The order of the levels of a Woods–Saxon model of the neutrons in ⁶⁸Ni

In the continuum in three dimensions, H = −21∇² + V(r), in MeV and fm, with V(r) = −45/(1 + e^(1.5(r − 5.2))). The spin–orbit term −0.7(ℓ·s)V′/r is added. The parameters are round model values. A level's label starts with its number of radial nodes plus one. In what order do the bound levels come, as 40 spin-½ particles fill them, and how short a proof does each step have?

Bounds are rounded outwards (lower ones down, upper ones up), and each staircase's heights away from the curve that it bounds, sometimes with an extra margin. Gaps between levels come from the printed numbers.

At a fixed energy ε, the reduced radial function obeys w″ = Qw, with Q = ℓ(ℓ + 1)/r² + (U − ε)/21 and U the whole potential. By Sturm's theorem its zeros count the sector's levels below ε, and raising Q can only remove zeros. So a staircase above Q can prove that one level is below ε, and a staircase below Q that the next is above. The table lists consecutive levels from a validated integration, leaving out the deepest, with the running number of states. It then gives the gap to the next level, between the middles of their intervals and relative to the lower one's binding energy, a separating ε, and the fewest steps found for the two staircases, with at most 60 each and round radii.

level | E between | states | gap | ε | steps
1d5/2 | −21.56 and −21.55 | 14 | 14% | −20 | 19 + 15
1d3/2 | −18.520 and −18.519 | 18 | 1.4% | – | none found
2s1/2 | −18.252 and −18.251 | 20 | 28% | −16 | 8 + 7
1f7/2 | −13.14 and −13.13 | 28 | 29% | −11 | 15 + 26
2p3/2 | −9.268 and −9.267 | 32 | 13% | – | none found
1f5/2 | −8.062 and −8.061 | 38 | 6.7% | – | none found
2p1/2 | −7.522 and −7.521 | 40 | 42% | −6 | 33 + 15
1g9/2 | −4.369 and −4.368 | 50 | 71% | −3 | 21 + 24
2d5/2 | −1.274 and −1.273 | 56 | 40% | – | none found
3s1/2 | −0.7586 and −0.7585 | 58 | – | – | –
In this model the 40 particles close the 2p1/2 shell, at least 3.15 below 1g9/2.

Two of these pairs of staircases are written out below. On a step of height ±k², let a be k times its length. Then y = w′/w becomes k(y + k tanh a)/(k + y tanh a) for +k², and k(y − k tan a)/(k + y tan a) for −k². w starts at zero, and the last step adds a zero if it's entered with y < −k. A wall is an infinitely high step, which starts w at zero or ends the count. Each row gives the radius where a step ends, its height (proved in interval arithmetic), a, the new y and the zeros so far. The proof itself uses unrounded a and y.

For 1d5/2 < −20, ℓ = 2 and ℓ·s = 1, and a staircase above Q must give at least one zero:
r | height | a | y | zeros
0.89 | wall | – | ∞ | 0
1.4 | 6.384 | 1.289 | 2.942 | 0
1.75 | 1.873 | 0.4790 | 1.814 | 0
2.05 | 0.774 | 0.2639 | 1.332 | 0
2.35 | 0.247 | 0.1491 | 1.007 | 0
2.6 | −0.087 | 0.07374 | 0.7865 | 0
2.85 | −0.277 | 0.1316 | 0.5985 | 0
3.1 | −0.412 | 0.1605 | 0.4297 | 0
3.4 | −0.506 | 0.2134 | 0.2437 | 0
4 | −0.575 | 0.4550 | −0.1100 | 0
4.3 | −0.51 | 0.2142 | −0.2746 | 0
4.5 | −0.434 | 0.1318 | −0.3830 | 0
4.7 | −0.335 | 0.1158 | −0.4879 | 0
4.9 | −0.215 | 0.09274 | −0.5886 | 0
5.1 | −0.078 | 0.05586 | −0.6849 | 0
5.4 | 0.145 | 0.1142 | −0.8066 | 0
5.7 | 0.364 | 0.1810 | −0.9184 | 0
6.2 | 0.664 | 0.4074 | −1.069 | 0
∞ | 1.02 | – | k ≈ 1.010 | 1

For 1d3/2 > −20, ℓ = 2 and ℓ·s = −3/2, and a staircase below Q must give no zeros:
r | height | a | y | zeros
1.2 | 2.988 | 2.074 | 1.784 | 0
1.6 | 1.172 | 0.4330 | 1.331 | 0
1.9 | 0.499 | 0.2119 | 1.061 | 0
2.15 | 0.145 | 0.09520 | 0.8677 | 0
2.4 | −0.097 | 0.07786 | 0.6928 | 0
2.65 | −0.264 | 0.1285 | 0.5335 | 0
2.95 | −0.394 | 0.1883 | 0.3562 | 0
4 | −0.481 | 0.7282 | −0.1799 | 0
4.3 | −0.409 | 0.1919 | −0.3217 | 0
4.6 | −0.297 | 0.1635 | −0.4560 | 0
4.9 | −0.137 | 0.1110 | −0.5764 | 0
5.2 | 0.057 | 0.07162 | −0.6760 | 0
5.5 | 0.265 | 0.1544 | −0.7475 | 0
6 | 0.462 | 0.3399 | −0.8204 | 0
∞ | 0.723 | – | k ≈ 0.8503 | 0

For 2s1/2 < −16, ℓ = 0 and ℓ·s = 0, and a staircase above Q must give at least two zeros:
r | height | a | y | zeros
2.3 | −1.35 | 2.672 | −2.292 | 0
3.9 | −1.11 | 1.686 | 0.3445 | 1
4.4 | −0.88 | 0.4690 | −0.1104 | 1
4.8 | −0.62 | 0.3150 | −0.3845 | 1
5.2 | −0.3 | 0.2191 | −0.6002 | 1
5.7 | 0.08 | 0.1414 | −0.7986 | 1
6.4 | 0.46 | 0.4748 | −1.040 | 1
∞ | 0.77 | – | k ≈ 0.8775 | 2

For 1f7/2 > −16, ℓ = 3 and ℓ·s = 3/2, and a staircase below Q must give no zeros:
r | height | a | y | zeros
2.15 | 1.221 | 2.376 | 1.124 | 0
2.75 | 0.229 | 0.2871 | 0.7594 | 0
3.3 | −0.215 | 0.2550 | 0.4475 | 0
4.9 | −0.434 | 1.054 | −0.3243 | 0
5.4 | −0.211 | 0.2297 | −0.5170 | 0
6.1 | 0.108 | 0.2300 | −0.6871 | 0
∞ | 0.552 | – | k ≈ 0.7430 | 0